Frustrated array of π junctions on the zigzag chain: moment bootstrap

On the infinite zigzag chain (short bonds join i to i + 1, and long bonds i to i + 2), each site has a phase θ and an integer charge n = −i∂/∂θ. A site has 2 short bonds and 2 long bonds. With θ_ij = θ_i − θ_j,
H = ½ Σ n_i² + ¼ Σ_short cos θ_ij + (1/8) Σ_long cos θ_ij.
Bound the ground-state energy per site, e.

Bounds and proved ranges are rounded outwards (lower ends down, upper ends up). Gaps come from the rounded bounds.

A first lower bound is an uncertainty relation. Let C + iS = −¼ Σ_short exp i(θ − θ_j) − (1/8) Σ_long exp i(θ − θ_j) around a site, so that C² + S² ≤ 9/16. For A = n − i(2/3)S, A†A ≥ 0 reads n² ≥ (2/3)C − (4/9)S². A site's energy is at least ½n² − ½C ≥ (2/9)C² − (1/6)C − 1/8, so e ≥ −5/32.

Trial states give the upper bounds 0 from mean-field theory, which has n = 0; −0.02222 from a product of clusters of 4 sites; −0.01569, −0.02889, −0.02979 and −0.02981 from matrix-product states of bond dimension 2, 4, 8 and 12.

The bootstrap works with the moments of a large periodic lattice's ground state, which stays a ground state when averaged over the space group, complex conjugation, the global phase and (θ, n) → (−θ, −n). Let 1 be a neighbour of site 0 across a short bond and 2 be a neighbour across a long bond, with a prime for another such neighbour, and average over the choices. Products are Weyl-ordered. Then
e = ½⟨n²⟩ + ¼⟨cos(θ₀ − θ₁)⟩ + (1/8)⟨cos(θ₀ − θ₂)⟩.
Minimizing this under constraints that the ground state obeys gives a lower bound. For any operators O, the matrix ⟨O†O′⟩ is positive (positivity), and ⟨[H, O]⟩ = 0 (stationarity). As no O can lower the energy, the matrix G(O, O′) = ½⟨O†[H, O′] + O′†[H, O]⟩ is positive too (stability). For example,
⟨[H, n₀ exp i(θ₀ − θ₁)]⟩ = 1/8 + (1/8)⟨cos(θ₁ − θ₁′)⟩ + (1/8)⟨cos(θ₁ − θ₂)⟩ − ⟨n₀n₁ cos(θ₀ − θ₁)⟩ + ⟨n₀² cos(θ₀ − θ₁)⟩ − (1/8)⟨cos(2θ₀ − 2θ₁)⟩ − (1/8)⟨cos(2θ₀ − θ₁ − θ₁′)⟩ − (1/8)⟨cos(2θ₀ − θ₁ − θ₂)⟩ = 0
⟨[H, n₀ exp i(θ₀ − θ₂)]⟩ = 1/16 + ¼⟨cos(θ₁ − θ₂)⟩ + (1/16)⟨cos(θ₂ − θ₂′)⟩ − ⟨n₀n₂ cos(θ₀ − θ₂)⟩ + ⟨n₀² cos(θ₀ − θ₂)⟩ − (1/16)⟨cos(2θ₀ − 2θ₂)⟩ − ¼⟨cos(2θ₀ − θ₁ − θ₂)⟩ − (1/16)⟨cos(2θ₀ − θ₂ − θ₂′)⟩ = 0
G(n, n) = −¼⟨cos(θ₀ − θ₁)⟩ − (1/8)⟨cos(θ₀ − θ₂)⟩
G(exp(iθ), exp(iθ)) = 1/2
G(n exp(iθ), n exp(iθ)) = 1/8 + (3/2)⟨n²⟩ − ¼⟨cos(θ₀ − θ₁)⟩ − (1/8)⟨cos(θ₀ − θ₂)⟩
G(exp(iθ), n exp(iθ)) = 1/4 + ⟨n²⟩

The first rung is positivity for the operators 1, n₀, and n_j and exp ±iθ_0j for the 4 neighbours j of site 0. Later rungs add stationarity and stability, which grow with the moments in use, and these groups of operators (not counting any that the first rung has):
phases (29 operators): exp iθ within seven steps
far (42 operators): n and exp iθ_ij on bonds with an end within two steps
two-step (20 operators): exp iθ_ik for two-step paths ijk that contain site 0
doubles (44 operators): exp 2iθ_ij on bonds at site 0, and exp ±i(θ_ji + θ_jk) for paths ijk that contain site 0
kicks (26 operators): exp iθ_i times 1, n_i, n_j or exp iθ_ij on the same bonds
currents (16 operators): n_i exp ±iθ_ij there
Each dual certificate is checked in interval arithmetic. Its residual is controlled by a priori bounds from ⟨n²⟩ ≤ 0.76, which holds because e is at most the energy of n = 0.

Each row keeps the earlier constraints. Where there was a choice, the first column shows the gap that each candidate would leave, and the best was taken. Gaps to −0.02981 are relative to the best trial state's gain over the state n = 0, which is 0.02981.
gap if added | added | moments | largest matrix | e ≥ | gap | seconds (other candidates excluded)
– | first rung | 15 | 14 | −0.06420 | 115% | 0.02
phases 115%, far 104%, two-step 69%, doubles 52%, kicks 30%, currents 32%, stationarity 115%, stability 115% | kicks | 50 | 26 | −0.03885 | 30% | 0.04
phases 27%, far 30%, two-step 29%, doubles 30%, currents 30%, stationarity 28%, stability 30% | phases | 122 | 50 | −0.03774 | 27% | 0.08
far 27%, two-step 26%, doubles 24%, currents 27%, stationarity 24%, stability 25% | doubles | 255 | 58 | −0.03701 | 24% | 0.2
far 21%, two-step 20%, currents 10%, stationarity 23%, stability 23% | currents | 273 | 74 | −0.03289 | 10% | 0.3
far 8.8%, two-step 6.0%, stationarity 9.8%, stability 9.1% | two-step | 344 | 94 | −0.03160 | 6.0% | 0.3
far 5.4%, stationarity 5.6%, stability 5.8% | far | 533 | 130 | −0.03143 | 5.4% | 0.9
stationarity 5.1%, stability 5.4% | stationarity | 533 | 130 | −0.03134 | 5.1% | 0.9
– | stability | 1149 | 130 | −0.03116 | 4.5% | 4
The last rung has 129 stationarity equations. Its gap is 9.9% without currents, 7.9% without doubles, 6.8% without two-step, 5.4% without stationarity, 5.1% without stability, 4.9% without far, 4.6% without kicks and 4.6% without phases.

Some optimal moments of the first and last rungs follow. They are uncertified, and quantities at an optimum use their unrounded values. Extremizing a moment on the last rung, with the energy held below the best trial state's, proves a range for it. A dash marks a first-rung moment that isn't in e, or a range that wasn't calculated.
moment | first rung | last rung | proved range
⟨n²⟩ | 0.068 | 0.053 | 0.042 to 0.066
⟨cos(θ₀ − θ₁)⟩ | −0.271 | −0.181 | −0.204 to −0.158
⟨cos(θ₀ − θ₂)⟩ | −0.244 | −0.098 | −0.136 to −0.046
⟨n₀n₁⟩ | – | −0.020 | –
⟨cos(2θ₀ − 2θ₁)⟩ | – | 0.012 | –
At the last optimum, G(exp(iθ), n exp(iθ))² ≤ G(exp(iθ), exp(iθ)) G(n exp(iθ), n exp(iθ)) reads 0.303² ≤ 0.500 × 0.261. In all, −0.03116 ≤ e ≤ −0.02981. Fitted to the last rung's moments, the operator A ≈ n₀ + 0.22i Σ_short sin θ_0j + 0.12i Σ_long sin θ_0j + 0.0077i Σ_short sin 2θ_0j + 0.0037i Σ_long sin 2θ_0j has ⟨A†A⟩ = 0.0012 before rounding, against 0.053 for its first term alone, so its square is a nearly tight constraint.

With kicks, phases, doubles, currents and two-step added, at other Josephson couplings:
factor | e ≥ | trial state's e | ⟨n²⟩
1/4 | −0.002286 | −0.002267 | 0.0035 to 0.0052
1/2 | −0.00867 | −0.00846 | 0.0111 to 0.0208
2 | −0.1062 | −0.0961 | 0.06 to 0.24
4 | −0.314 | −0.279 | 0.13 to 0.54